Anticommuting sets for the Majorana–Hubbard model on a graph of six sites and twelve bonds

The γᵢ are Hermitian, with γᵢγⱼ + γⱼγᵢ = 2δᵢⱼ, and act on 8 states, of both fermion parities. A string is a Hermitian product such as iγ₁γ₂, and squares to 1. Enclose the lowest eigenvalue E₀ of
  (a) H = 3iγ₁γ₂ + iγ₁γ₃ + 2iγ₁γ₄ + iγ₂γ₃ + iγ₂γ₄ + 2iγ₂γ₅ + 2iγ₃γ₄ + 3iγ₃γ₅ + 2iγ₃γ₆ + iγ₄γ₅ + 3iγ₄γ₆ + 3iγ₅γ₆ + 2γ₁γ₂γ₃γ₅ + γ₁γ₂γ₅γ₆
  (b) H = 2iγ₁γ₂ + iγ₁γ₃ + iγ₁γ₄ + iγ₂γ₃ + iγ₂γ₄ − iγ₂γ₅ − iγ₃γ₄ + iγ₃γ₅ + iγ₃γ₆ + iγ₄γ₅ + iγ₄γ₆ + 2iγ₅γ₆ + γ₁γ₃γ₅γ₆ − γ₂γ₃γ₄γ₆

Bounds are rounded outwards (lower ones down, upper ones up). Percentages come from the rounded numbers as printed.

(a) Giving each term its own lowest eigenvalue, E₀ ≥ −27. These terms anticommute:
  iγ₁γ₂ with iγ₁γ₃, iγ₁γ₄, iγ₂γ₃, iγ₂γ₄, iγ₂γ₅
  iγ₁γ₃ with iγ₁γ₄, iγ₂γ₃, iγ₃γ₄, iγ₃γ₅, iγ₃γ₆, γ₁γ₂γ₅γ₆
  iγ₁γ₄ with iγ₂γ₄, iγ₃γ₄, iγ₄γ₅, iγ₄γ₆, γ₁γ₂γ₃γ₅, γ₁γ₂γ₅γ₆
  iγ₂γ₃ with iγ₂γ₄, iγ₂γ₅, iγ₃γ₄, iγ₃γ₅, iγ₃γ₆, γ₁γ₂γ₅γ₆
  iγ₂γ₄ with iγ₂γ₅, iγ₃γ₄, iγ₄γ₅, iγ₄γ₆, γ₁γ₂γ₃γ₅, γ₁γ₂γ₅γ₆
  iγ₂γ₅ with iγ₃γ₅, iγ₄γ₅, iγ₅γ₆
  iγ₃γ₄ with iγ₃γ₅, iγ₃γ₆, iγ₄γ₅, iγ₄γ₆, γ₁γ₂γ₃γ₅
  iγ₃γ₅ with iγ₃γ₆, iγ₄γ₅, iγ₅γ₆, γ₁γ₂γ₅γ₆
  iγ₃γ₆ with iγ₄γ₆, iγ₅γ₆, γ₁γ₂γ₃γ₅, γ₁γ₂γ₅γ₆
  iγ₄γ₅ with iγ₄γ₆, iγ₅γ₆, γ₁γ₂γ₃γ₅, γ₁γ₂γ₅γ₆
  iγ₄γ₆ with iγ₅γ₆, γ₁γ₂γ₅γ₆
  iγ₅γ₆ with γ₁γ₂γ₃γ₅
  γ₁γ₂γ₃γ₅ with γ₁γ₂γ₅γ₆
A sum Σ aP of mutually anticommuting strings squares to Σ a², so it is at least −√(Σ a²). Splitting the terms into such groups,
  3iγ₁γ₂ + iγ₁γ₃ + iγ₂γ₃ ≥ −√(9 + 1 + 1) = −√11
  2iγ₁γ₄ + iγ₂γ₄ + 2iγ₃γ₄ + 3iγ₄γ₆ ≥ −√(4 + 1 + 4 + 9) = −3√2
  2iγ₂γ₅ + 3iγ₃γ₅ + iγ₄γ₅ + 3iγ₅γ₆ ≥ −√(4 + 9 + 1 + 9) = −√23
  2γ₁γ₂γ₃γ₅ + 2iγ₃γ₆ + γ₁γ₂γ₅γ₆ ≥ −√(4 + 4 + 1) = −3
and E₀ ≥ −3 − 3√2 − √11 − √23 ≥ −15.3551.

Putting a = ⟨P⟩ gives Σ⟨P⟩² ≤ 1 on any such set. These inequalities can be added with weights, even where the sets overlap. The weighted sets
  2 × {iγ₁γ₂, iγ₁γ₃, iγ₁γ₄}
  5 × {iγ₁γ₂, iγ₂γ₃, iγ₂γ₄, iγ₂γ₅}
  5 × {iγ₁γ₄, iγ₂γ₄, iγ₃γ₄, iγ₄γ₅, γ₁γ₂γ₃γ₅}
  2 × {iγ₁γ₄, iγ₂γ₄, iγ₃γ₄, iγ₄γ₅, iγ₄γ₆}
  4 × {iγ₂γ₅, iγ₃γ₅, iγ₄γ₅, iγ₅γ₆}
  6 × {iγ₃γ₆, iγ₄γ₆, iγ₅γ₆}
  4 × {iγ₁γ₃, iγ₂γ₃, iγ₃γ₅, iγ₃γ₆, γ₁γ₂γ₅γ₆}
add up to 7⟨iγ₁γ₂⟩² + 6⟨iγ₁γ₃⟩² + 9⟨iγ₁γ₄⟩² + 9⟨iγ₂γ₃⟩² + 12⟨iγ₂γ₄⟩² + 9⟨iγ₂γ₅⟩² + 7⟨iγ₃γ₄⟩² + 8⟨iγ₃γ₅⟩² + 10⟨iγ₃γ₆⟩² + 11⟨iγ₄γ₅⟩² + 8⟨iγ₄γ₆⟩² + 10⟨iγ₅γ₆⟩² + 5⟨γ₁γ₂γ₃γ₅⟩² + 4⟨γ₁γ₂γ₅γ₆⟩² ≤ 28. By Cauchy–Schwarz, with each squared coupling divided by its coefficient in that sum,
  ⟨H⟩² ≤ 28·(9/7 + 1/6 + 4/9 + 1/9 + 1/12 + 4/9 + 4/7 + 9/8 + 4/10 + 1/11 + 9/8 + 9/10 + 4/5 + 1/4) = 12009/55,
so E₀ ≥ −14.7766.

For an upper bound, start from the state with iγ₁γ₂ = iγ₃γ₅ = iγ₄γ₆ = −1. With c = cos θ and s = sin θ, U = exp(iθG/2) has U†PU = cP + i·sPG if P anticommutes with G. Apply U in turn for
  G = iγ₂γ₄, c₁ = 24/25, s₁ = 7/25
  G = iγ₂γ₃, c₂ = 24/25, s₂ = −7/25
  G = iγ₃γ₆, c₃ = 24/25, s₃ = −7/25
Only products of the fixed strings have nonzero means in the starting state, so ⟨iγ₁γ₂⟩ = −c₁c₂ = −576/625, ⟨iγ₁γ₃⟩ = −c₁s₂c₃ = 4032/15625, ⟨iγ₁γ₄⟩ = −s₁ = −7/25, ⟨iγ₂γ₃⟩ = −s₁c₂s₃ = 1176/15625, ⟨iγ₂γ₄⟩ = ⟨iγ₄γ₅⟩ = 0, ⟨iγ₂γ₅⟩ = s₂ = −7/25, ⟨iγ₃γ₄⟩ = −c₁s₃ = 168/625, ⟨iγ₃γ₅⟩ = −c₂c₃ = −576/625, ⟨iγ₃γ₆⟩ = s₁s₂ = −49/625, ⟨iγ₄γ₆⟩ = ⟨γ₁γ₂γ₃γ₅⟩ = −c₁c₃ = −576/625, ⟨iγ₅γ₆⟩ = c₂s₃ = −168/625, ⟨γ₁γ₂γ₅γ₆⟩ = c₁s₃ = −168/625. This gives ⟨H⟩ = 3·(−576/625) + 4032/15625 + 2·(−7/25) + 1176/15625 + 2·(−7/25) + 2·(168/625) + 3·(−576/625) + 2·(−49/625) + 3·(−576/625) + 3·(−168/625) + 2·(−576/625) − 168/625 ≤ −11.6186.

Hence −14.7766 ≤ E₀ ≤ −11.6186, a gap of 27% of the trial energy's depth below the spectrum's mean (at 0). Numerically (uncertified) E₀ ≈ −11.7930, so the lower bound has 94% of the slack. In the numerical ground state the sets have Σ⟨P⟩² ≈ 0.98, 0.93, 1.00, 1.00, 1.00, 0.91, 1.00. Equality in the bound would need, among other things, ⟨iγ₃γ₄⟩ ≈ −0.54, ⟨iγ₅γ₆⟩ ≈ −0.57 and ⟨iγ₁γ₃⟩ ≈ −0.32, where that state has 0.23, −0.21 and 0.15.

(b) Term by term, E₀ ≥ −16. These terms anticommute:
  iγ₁γ₂ with iγ₁γ₃, iγ₁γ₄, iγ₂γ₃, iγ₂γ₄, iγ₂γ₅, γ₁γ₃γ₅γ₆, γ₂γ₃γ₄γ₆
  iγ₁γ₃ with iγ₁γ₄, iγ₂γ₃, iγ₃γ₄, iγ₃γ₅, iγ₃γ₆, γ₂γ₃γ₄γ₆
  iγ₁γ₄ with iγ₂γ₄, iγ₃γ₄, iγ₄γ₅, iγ₄γ₆, γ₁γ₃γ₅γ₆, γ₂γ₃γ₄γ₆
  iγ₂γ₃ with iγ₂γ₄, iγ₂γ₅, iγ₃γ₄, iγ₃γ₅, iγ₃γ₆, γ₁γ₃γ₅γ₆
  iγ₂γ₄ with iγ₂γ₅, iγ₃γ₄, iγ₄γ₅, iγ₄γ₆
  iγ₂γ₅ with iγ₃γ₅, iγ₄γ₅, iγ₅γ₆, γ₁γ₃γ₅γ₆, γ₂γ₃γ₄γ₆
  iγ₃γ₄ with iγ₃γ₅, iγ₃γ₆, iγ₄γ₅, iγ₄γ₆, γ₁γ₃γ₅γ₆
  iγ₃γ₅ with iγ₃γ₆, iγ₄γ₅, iγ₅γ₆, γ₂γ₃γ₄γ₆
  iγ₃γ₆ with iγ₄γ₆, iγ₅γ₆
  iγ₄γ₅ with iγ₄γ₆, iγ₅γ₆, γ₁γ₃γ₅γ₆, γ₂γ₃γ₄γ₆
  iγ₄γ₆ with iγ₅γ₆, γ₁γ₃γ₅γ₆
  iγ₅γ₆ with γ₂γ₃γ₄γ₆
Grouping the terms,
  2iγ₁γ₂ + iγ₂γ₃ + iγ₂γ₄ ≥ −√(4 + 1 + 1) = −√6
  iγ₁γ₃ + iγ₃γ₆ ≥ −√(1 + 1) = −√2
  iγ₁γ₄ − iγ₃γ₄ + iγ₄γ₆ + γ₁γ₃γ₅γ₆ ≥ −√(1 + 1 + 1 + 1) = −2
  −iγ₂γ₅ + iγ₃γ₅ + iγ₄γ₅ − γ₂γ₃γ₄γ₆ + 2iγ₅γ₆ ≥ −√(1 + 1 + 1 + 1 + 4) = −2√2
and E₀ ≥ −2 − 3√2 − √6 ≥ −8.6922.

The weighted sets
  5 × {iγ₁γ₂, iγ₂γ₃, iγ₂γ₄, iγ₂γ₅}
  3 × {iγ₁γ₃, iγ₂γ₃, iγ₃γ₄, iγ₃γ₅, iγ₃γ₆}
  3 × {iγ₁γ₂, iγ₁γ₃, iγ₁γ₄, γ₂γ₃γ₄γ₆}
  5 × {iγ₂γ₅, iγ₃γ₅, iγ₄γ₅, iγ₅γ₆, γ₂γ₃γ₄γ₆}
  3 × {iγ₃γ₆, iγ₄γ₆, iγ₅γ₆}
  1 × {iγ₁γ₂, iγ₂γ₃, iγ₂γ₅, γ₁γ₃γ₅γ₆}
  4 × {iγ₁γ₄, iγ₃γ₄, iγ₄γ₅, iγ₄γ₆, γ₁γ₃γ₅γ₆}
add up to 9⟨iγ₁γ₂⟩² + 6⟨iγ₁γ₃⟩² + 7⟨iγ₁γ₄⟩² + 9⟨iγ₂γ₃⟩² + 5⟨iγ₂γ₄⟩² + 11⟨iγ₂γ₅⟩² + 7⟨iγ₃γ₄⟩² + 8⟨iγ₃γ₅⟩² + 6⟨iγ₃γ₆⟩² + 9⟨iγ₄γ₅⟩² + 7⟨iγ₄γ₆⟩² + 8⟨iγ₅γ₆⟩² + 5⟨γ₁γ₃γ₅γ₆⟩² + 8⟨γ₂γ₃γ₄γ₆⟩² ≤ 24. By Cauchy–Schwarz,
  ⟨H⟩² ≤ 24·(4/9 + 1/6 + 1/7 + 1/9 + 1/5 + 1/11 + 1/7 + 1/8 + 1/6 + 1/9 + 1/7 + 4/8 + 1/5 + 1/8) = 24666/385,
so E₀ ≥ −8.0043.

For an upper bound, start from the state with iγ₁γ₂ = iγ₅γ₆ = −1, iγ₃γ₄ = 1. Apply U in turn for
  G = iγ₁γ₄, c₁ = 21/29, s₁ = −20/29
  G = iγ₄γ₅, c₂ = 15/17, s₂ = −8/17
  G = γ₂γ₃γ₄γ₅, c₃ = 24/25, s₃ = 7/25
Then ⟨iγ₁γ₂⟩ = −c₁c₃ = −504/725, ⟨iγ₁γ₃⟩ = s₁c₃ = −96/145, ⟨iγ₁γ₄⟩ = −s₂s₃ = 56/425, ⟨iγ₂γ₃⟩ = ⟨iγ₄γ₅⟩ = 0, ⟨iγ₂γ₄⟩ = ⟨γ₁γ₃γ₅γ₆⟩ = s₁c₂ = −300/493, ⟨iγ₂γ₅⟩ = s₁s₂ = 160/493, ⟨iγ₃γ₄⟩ = c₁c₂ = 315/493, ⟨iγ₃γ₅⟩ = c₁s₂ = −168/493, ⟨iγ₃γ₆⟩ = s₁s₃ = −28/145, ⟨iγ₄γ₆⟩ = s₂c₃ = −192/425, ⟨iγ₅γ₆⟩ = −c₂c₃ = −72/85, ⟨γ₂γ₃γ₄γ₆⟩ = c₂s₃ = 21/85. This gives ⟨H⟩ = 2·(−504/725) − 96/145 + 56/425 − 300/493 − 160/493 − 315/493 − 168/493 − 28/145 − 192/425 + 2·(−72/85) − 300/493 − 21/85 ≤ −7.0279.

Hence −8.0043 ≤ E₀ ≤ −7.0279, a gap of 14% of the trial energy's depth below the spectrum's mean (at 0). Numerically E₀ ≈ −7.0656, so the lower bound has 96% of the slack. In the ground state the sets have Σ⟨P⟩² ≈ 0.97, 1.00, 0.99, 1.00, 0.96, 0.97, 1.00. Equality in the bound would need, among other things, ⟨iγ₁γ₄⟩ ≈ −0.43, ⟨iγ₂γ₃⟩ ≈ −0.33 and ⟨iγ₄γ₅⟩ ≈ −0.33, where that state has 0.05, 0.08 and −0.01.